Extinction rate of a population with infection, drift and triplet annihilation

Each site of an infinite chain is empty (0) or holds a particle (1). Strings of adjacent sites change as follows:
1 → 0 at rate 1
10 → 11 and 01 → 11 at rate 0.5 each
01 → 10 at rate 2
111 → 000 at rate 1.5
Bound the gap α above the empty state: the supremum of the rates at which the mean particle number decays exponentially from every finite start.

Bounds are rounded outwards (lower ones down, upper ones up). The percentage width comes from the printed bounds.

Let [w] count the occurrences of a pattern w, with * for any site, and let a prime denote the expected rate of change. Empty sites can be eliminated, as in [10] = [1] − [11]. Then
[1]′ = −[11] − 4.5[111]
[11]′ = [1] − 5[11] + 3[1*1] − 4[111] − 3[1111]
[1*1]′ = 3[11] − 6[1*1] − 2.5[111] + 3[1**1] − 2.5[1*11] + 1.5[11*1] − 3[1111] − 1.5[1*111] − 1.5[111*1]
[111]′ = [11] + [1*1] − 8.5[111] + 0.5[1*11] + 2.5[11*1] − 4[1111] − 3[11111]

Lower bounds. These equations need not close. It is enough to find a combination F, at least a multiple of the particle number, with F′ ≤ −γF in every finite configuration; then α ≥ γ.
- F = [1] has F′ = −[11] − 4.5[111]. On the configurations 1, 11, 101, 111, 1001, 1011, 1101, 1111, −F′/F is 0, 0.50, 0, 2.17, 0, 0.33, 0.33, 3.00. In general −F′ = [11] + 4.5[111] ≥ 0, which does not show decay.
- F = 5[1] − [11] = 4[1] + [01] has F′ = −[1] − 3[1*1] − 18.5[111] + 3[1111]. On the configurations 1, 11, 101, 111, 1001, 1011, 1101, 1111, −F′/F is 0.20, 0.22, 0.50, 1.88, 0.20, 0.43, 0.43, 2.59. In general −F′ − 0.2F = 0.2[11] + 3[101] + 18.5[111] + 3[0111] ≥ 0, so α ≥ 0.2.
- F = 12[1] − 4[11] − 2[1*1] − [111] = 5[1] + 5[01] + 2[001] + 3[011] has F′ = −4[1] + [11] − [1*1] − 24.5[111] − 6[1**1] + 4.5[1*11] − 5.5[11*1] + 22[1111] + 3[1*111] + 3[111*1] + 3[11111]. On the configurations 1, 11, 101, 111, 1001, 1011, 1101, 1111, −F′/F is 0.33, 0.35, 0.41, 1.42, 0.58, 0.45, 0.78, 1.63. In general −F′ − 0.33F = 0.04[1] + 0.32[11] + 1.66[101] + 2.49[111] + 21[0111] + 6[1001] + 1.5[1011] + 8.5[1101] + 3[00111] + 3[01101] + 9[01111] ≥ 0, so α ≥ 0.33.

Upper bounds. Ending the process once its particles span more than 3 sites only speeds the decay. The shapes 1, 11, 101, 111 then have the generator G = [[−2,1,0,0], [2,−5,2,1], [2,2,−8,1], [0,2,1,−7.5]]. The vector f = (22, 20, 13, 8) has −Gf = (24, 22, 12, 7) ≤ 1.10f, so α ≤ 1.10. Widths 2, 4, 6, 9, 12 with f optimized give 1.44, 0.871, 0.675, 0.577, 0.548 (the last in 4 s).

An F with F′ ≥ −γF likewise gives α ≤ γ. Linear programs over the patterns up to each length, verified in integers, give:
length | α ≥ | α ≤ | seconds
1 | none | 5.50 | 0.2
2 | 0.208 | 2.26 | 0.2
3 | 0.357 | 1.49 | 0.2
4 | 0.467 | 0.963 | 0.2
5 | 0.503 | 0.752 | 0.3
6 | 0.521 | 0.657 | 0.7
8 | 0.531 | 0.581 | 11

So 0.531 ≤ α ≤ 0.548, a width of 3.1% of the upper bound. Of the lengths tried, 2 is the first to prove exponential extinction.